The hyperfine ground state of an organic radical with 7 nuclei

A spin 1/2, S₁, has H = Σ A S₁·I (model values, MHz) with 2 × ¹H (I = 1/2, A = 40), 3 × ¹⁹F (I = 1/2, A = 8), 1 × ¹H (I = 1/2, A = 4) and 1 × ³¹P (I = 1/2, A = −50). Bound the lowest energy E₀.

Bounds are rounded outwards (lower ones down, upper ones up), term by term in the sums for δ. Errors come from the printed bounds.

E₀ is at least the sum of the minima of H's parts, and for spins a ≤ b a dot product lies between −a(b+1) and ab. Nucleus by nucleus, E₀ ≥ −2×40×(1/2)×(1/2 + 1) − 3×8×(1/2)×(1/2 + 1) − 4×(1/2)×(1/2 + 1) − 50×(1/2)×(1/2) = −93.5.

Call the groups' total spins S₂ to S₅. A star of bonds has no sign problem, so by Perron–Frobenius the ground state has each at its largest size, K = 2×1/2 = 1 for S₂, 3×1/2 = 3/2 for S₃, 1/2 for S₄ and 1/2 for S₅. Lieb–Mattis gives its total spin, S = |1 + 3/2 + 1/2 − 1/2 − 1/2| = 2. The collinear state gives E₀ ≤ −(1/2)×(40×1 + 8×3/2 + 4×1/2 + 50×1/2) = −39.5, and group by group E₀ ≥ −40×(1/2)×(1 + 1) − 8×(1/2)×(3/2 + 1) − 4×(1/2)×(1/2 + 1) − 50×(1/2)×(1/2) = −65.5.

Slice the couplings into nested layers, each with one coupling to a sum of spins S(…):
  32 S₁·S₂ ≥ −32×(1/2)×(1 + 1) = −32
  4 S₁·S(2,3) ≥ −4×(1/2)×(5/2 + 1) = −7
  4 S₁·S(2,3,4) ≥ −4×(1/2)×(3 + 1) = −8
  −50 S₁·S₅ ≥ −50×(1/2)×(1/2) = −12.5
So E₀ ≥ −59.5.

The negative couplings give at least −12.5, and the positive ones can be treated better. For spin 1/2 and A > 0 the ground state has every group up and the central spin down, mixed with single flip-flops. Its energy is −ΣAK/2 − δ, where the secular equation reads δ = Σ A²K/(2ΣAK + 2δ − A). Here 2ΣAK = 108 and A²K = 40²×1 = 1600, 8²×3/2 = 96, 4²×1/2 = 8. The right side falls with δ, so upper and lower bounds alternate, starting from half the largest A:
  δ ≤ 20 gives δ ≥ 1600/108 + 96/140 + 8/144 ≥ 14.81 + 0.68 + 0.05 = 15.54
  δ ≥ 15.54 gives δ ≤ 1600/99.08 + 96/131.08 + 8/135.08 ≤ 16.15 + 0.74 + 0.06 = 16.95
  δ ≤ 16.95 gives δ ≥ 1600/101.9 + 96/133.9 + 8/137.9 ≥ 15.701 + 0.716 + 0.058 = 16.475
  δ ≥ 16.475 gives δ ≤ 1600/100.95 + 96/132.95 + 8/136.95 ≤ 15.85 + 0.723 + 0.059 = 16.632
So E₀ ≥ −12.5 − (108/4 + 16.632) = −56.132.

From above, couple spins of sizes a and b to c (a ⊗ b → c), step by step. In a coupled state Sᵢ acts as gᵢS(X) (projection theorem), with g = 1 at first. Joining X to Y adds the energy G times the product S(X)·S(Y), where G = Σ A gᵢgⱼ over the bonds between them:
  Align S(1,5) to 1: g = 1/2, inner bonds −50×0.25 = −12.5.
  Align S(3,4) to 2: g = 1/4 for spin 1/2 and 3/4 for spin 3/2.
  S(1,5) with S₂, 1 ⊗ 1 → 0: product (0 − 2 − 2)/2 = −2, G = 40×(1/2) = 20, energy −40.
So E₀ ≤ −12.5 − 40 = −52.5, with S = 2 carried by S(3,4).

Diagonalizing 12 states certifies −55.221 ≤ E₀ ≤ −55.220 MHz. Measured from the upper end, and relative to the 15.72 that it gains below the collinear state, the errors are 244% for nuclei, 65% for groups, 27% for layers, 5.8% for δ and 17% for the coupled state. At total Sᶻ = 2, ⟨Sᶻ⟩ ≈ −0.213 for S₁, 0.522 for S₂, 1.447 for S₃, 0.495 for S₄ and −0.252 for S₅, which add up to it apart from rounding.